Frustrating spins 1/2 and 1 on an 11-site fragment of the body-centred cubic lattice

Sites 1, 2, 3, 4, 9, 10, 11 have spin s = 1/2; sites 5, 6, 7, 8 have spin s = 1. H = Σ J Sᵢ·Sⱼ over 16 bonds:
J = 2 on 1–5, 2–7, 2–8, 3–6, 5–9, 6–10
J = −1 on 1–7, 3–8, 4–7, 4–8, 7–9, 7–11, 8–10, 8–11
J = x on 2–5, 2–6
As x rises from 0, bound the first point x* at which the ground state's total spin changes.

Bounds are rounded outwards (lower ones down, upper ones up), and the intercepts and slopes of the states' lines are rounded up. Percentages come from the printed bounds.

Write H = A + xB. For x ≤ 0, Lieb–Mattis applies to the sublattices {1,3,4,7…11} and {2,5,6}, of spins 6×1/2 + 2×1 = 5 and 1/2 + 2×1 = 5/2, so S = 5/2. Let E be the lowest energy with S = 5/2, and F that of the other 7 sectors. Certified diagonalization (0.2 s) gives, at x = 0:
S | multiplets | energy ≥ | slope ⟨B⟩ ≤
1/2 | 352 | −10.936 | 0.369
3/2 | 526 | −11.969 | 0.442
5/2 | 480 | −13.640 | 0.494
7/2 | 311 | −11.893 | 0.312
9/2 | 146 | −10.072 | −0.101
11/2 | 48 | −6.460 | −0.123
The 2 sectors left out have energy ≥ −2.789.

Split B into solvable pieces, with S(…) summing spins:
  S₂·S(5,6) ≥ −(1/2)×(2 + 1) = −1.5
So B ≥ −1.5. By Weyl, F ≥ −11.969 − 1.5x while E's state at x = 0 gives E ≤ −13.639 + 0.494x, so x* ≥ 1.67/1.994 ≥ 0.837.

E and F are concave, so they lie above their chords and below their states' lines ⟨A⟩ + x⟨B⟩. The spin holds while one of E's lines is under F's chords, and has changed once one of F's lines is under E's chords. A coarse scan first finds the spin changed at x = 5, so start there.
x = 5: E ≥ −16.091 with line −9.905 − 1.236x, and F ≥ −16.594 (S = 7/2) with line −9.659 − 1.386x.
  −13.639 + 0.494x minus F's chord is −1.67 at 0 and 5.425 at 5, so x* ≥ 5×1.67/7.095 ≥ 1.17.
  −9.659 − 1.386x minus E's chord is 3.981 at 0 and −0.498 at 5, so x* ≤ 5×3.981/4.479 ≤ 4.45.
x = 3: E ≥ −13.949 with line −11.511 − 0.812x, and F ≥ −13.919 (S = 7/2) with line −10.142 − 1.258x.
  −13.639 + 0.494x minus F's chord is −1.67 at 0 and 1.762 at 3, so x* ≥ 3×1.67/3.432 ≥ 1.45.
  −10.142 − 1.258x minus E's chord is 0.033 at 3 and −0.341 at 5, so x* ≤ 3 + 2×0.033/0.374 ≤ 3.18.
x = 2: E ≥ −13.363 with line −12.697 − 0.332x, and F ≥ −12.748 (S = 7/2) with line −10.652 − 1.047x.
  [0, 2] is safe: at worst, at 2, −13.361 < −12.748.
  [2, 3] is safe: at worst, at 3, −13.947 < −13.919.
  −11.511 − 0.812x minus F's chord is −0.028 at 3 and 1.023 at 5, so x* ≥ 3 + 2×0.028/1.051 ≥ 3.05.
x = 3.25: E ≥ −14.164 with line −11.235 − 0.9x, and F ≥ −14.238 (S = 7/2) with line −10.054 − 1.286x.
  −11.511 − 0.812x minus F's chord is −0.028 at 3 and 0.088 at 3.25, so x* ≥ 3 + 0.25×0.028/0.116 ≥ 3.060.
  −10.142 − 1.258x minus E's chord is 0.033 at 3 and −0.0665 at 3.25, so x* ≤ 3 + 0.25×0.033/0.0995 ≤ 3.083.
x = 3.07: E ≥ −14.0064 with line −11.4323 − 0.8384x, and F ≥ −14.0073 (S = 7/2) with line −10.1166 − 1.2673x.
  −11.4323 − 0.8384x minus F's chord is −0.0285 at 3 and 0.001112 at 3.07, so x* ≥ 3 + 0.07×0.0285/0.029612 ≥ 3.0673.
  −10.1166 − 1.2673x minus E's chord is 0.0305 at 3 and −0.000811 at 3.07, so x* ≤ 3 + 0.07×0.0305/0.031311 ≤ 3.0682.

So 3.0673 ≤ x* ≤ 3.0682. The width is 0.029% of the lower end, and Weyl's bound reached 27% of that end. To first order in x, S = 9/2 would cross at (−10.072 + 13.64)/(0.494 + 0.101) ≈ 6.00. Classical spins start to cant near 0.800. Further diagonalization finds a ground state with S = 7/2 at x = 3.08, 5 and 10.